Sums of squares for a spin-½ chain with XIX, XX and Z terms

Each site n ∈ ℤ has a spin ½, with Pauli matrices Xₙ, Yₙ, Zₙ, and

H = Σₙ [XₙXₙ₊₂ − 0.5 XₙXₙ₊₁ + 0.75 Zₙ].

Bound the ground-state energy per site, e, by writing H as a constant plus squares.

Bounds are rounded outwards (lower ones down, upper ones up), but values after ≈ are rounded to the nearest. Gaps come from the printed numbers, unless stated otherwise.

Term by term, e ≥ −2.25. Anticommuting terms do better: (X₁X₃ + 0.75Z₁)² = 1.5625, which leaves −0.5X₁X₂, so e ≥ −1.25 − 0.5 = −1.75.

A square A†A has a nonnegative mean, and a Pauli string's lies in [−1, 1]. Write ≃ for equality once summed over translates.
A = 7X₁ − 2X₂ + 9X₃ − 5iY₃ has A†A = 159 + 90Z₃ − 28X₁X₂ − 36X₂X₃ + 126X₁X₃ ≃ 159 + 90Z₁ − 64X₁X₂ + 126X₁X₃.
The summand of H is then ≃ (1/128) A†A − 159/128 + (3/64) Z₁ + (1/64) X₁X₃, so e ≥ −159/128 − 3/64 − 1/64 = −167/128 ≈ −1.3047.

A better choice:
B = 6 + 3Z₅ − 2X₃X₄ − 2X₄X₅ − 2iX₁Y₃ + 5X₃X₅ has B†B = 82 + 36Z₅ − 44X₃X₄ − 44X₄X₅ + 68X₃X₅ − 12X₃X₄Z₅ − 8X₁Z₃X₄ + 20X₁Z₃X₅ ≃ 82 + 36Z₁ − 88X₁X₂ + 68X₁X₃ − 12X₁X₂Z₃ − 8X₁Z₃X₄ + 20X₁Z₃X₅.
C = 12 + 12Z₃ − X₂X₃ − X₃X₄ + 7iX₁Y₃ + 7X₃X₅ has C†C = 388 + 288Z₃ − 24X₂X₃ − 24X₃X₄ − 14X₄X₅ + 168X₁X₃ + 2X₂X₄ + 168X₃X₅ − 14X₂X₅ + 14X₁X₂Z₃ + 14X₁Z₃X₄ − 98X₁Z₃X₅ ≃ 388 + 288Z₁ − 62X₁X₂ + 338X₁X₃ − 14X₁X₄ + 14X₁X₂Z₃ + 14X₁Z₃X₄ − 98X₁Z₃X₅.
D = 9Z₃ − 2X₂X₃ − X₃X₄ + 12iX₁Y₃ + 7Y₁Y₃ − 4X₃X₅ has D†D = 295 + 168Z₁ + 8X₄X₅ + 216X₁X₃ + 4X₂X₄ + 16X₂X₅ + 48X₁X₂Z₃ + 24X₁Z₃X₄ + 96X₁Z₃X₅ ≃ 295 + 168Z₁ + 8X₁X₂ + 220X₁X₃ + 16X₁X₄ + 48X₁X₂Z₃ + 24X₁Z₃X₄ + 96X₁Z₃X₅.
The summand of H is then ≃ 0.0046 B†B + 0.0016 C†C + 0.00067 D†D − 1.19565 + 0.01104 Z₁ − 0.00136 X₁X₂ − 0.001 X₁X₃ + 0.01168 X₁X₄ + 0.00064 X₁X₂Z₃ − 0.00168 X₁Z₃X₄ + 0.00048 X₁Z₃X₅, so e ≥ −1.22353, after subtracting the sizes of the leftover strings.

Matrix-product states of bond dimension χ give e ≤ −1.144 (χ = 2) and −1.147 (χ = 4 to 32). From its unrounded means, the best has ⟨B†B⟩ = 4.5, ⟨C†C⟩ = 14 and ⟨D†D⟩ = 14. With their weights these contribute 0.021 + 0.022 + 0.009 = 0.052 to its excess of about 0.077 over −1.22353, and the leftover strings the rest. The best product state found has −1.14063, which puts the correlation energy at about 0.00637. Gaps to −1.147 below are fractions of that.

A semidefinite program finds the best squares built from all strings, of limited length, in a window of sites, with leftover terms of H bounded by their size:

most factors | most sites spanned | window | strings | e ≥ | gap | time
1 | 1 | 4 | 13 | −1.263 | 18× | 0.01 s
1 | 1 | 12 | 37 | −1.208 | 958% | 0.02 s
2 | 2 | 4 | 40 | −1.259 | 18× | 0.02 s
2 | 2 | 10 | 112 | −1.207 | 942% | 0.1 s
2 | 3 | 6 | 100 | −1.187 | 628% | 0.08 s
3 | 3 | 4 | 112 | −1.252 | 16× | 0.06 s
3 | 3 | 6 | 208 | −1.186 | 612% | 0.4 s
2 | 3 | 10 | 184 | −1.165 | 283% | 0.4 s
3 | 3 | 8 | 304 | −1.166 | 298% | 4 s
3 | 4 | 6 | 397 | −1.186 | 612% | 2 s

So −1.165 ≤ e ≤ −1.147. The lower bound comes from the row (2, 3, 10), by a separate certificate that is not printed. The row (2, 3, 10) falls from −1.165 to −1.182 when the squares may not use XₙXₙ₊₂ anywhere, −1.182 without XₙXₙ₊₁, −1.169 without XₙYₙ₊₂, −1.169 without YₙXₙ₊₂, −1.167 without Zₙ and −1.166 without the identity. Dropping Xₙ or Yₙ alone widens its unrounded gap by under 1%. Other strings, which it uses no more than these, were not tested.

uncertified mean | best row's optimum | trial state
XₙXₙ₊₂ | −0.775 | −0.833
XₙXₙ₊₁ | 0.032 | 0.005
Zₙ | −0.497 | −0.417
XₙXₙ₊₃ | −0.082 | −0.002
XₙXₙ₊₁Zₙ₊₂ | −0.064 | −0.010
XₙZₙ₊₂Xₙ₊₃ | 0.055 | −0.005
XₙZₙ₊₂Xₙ₊₄ | −0.250 | −0.282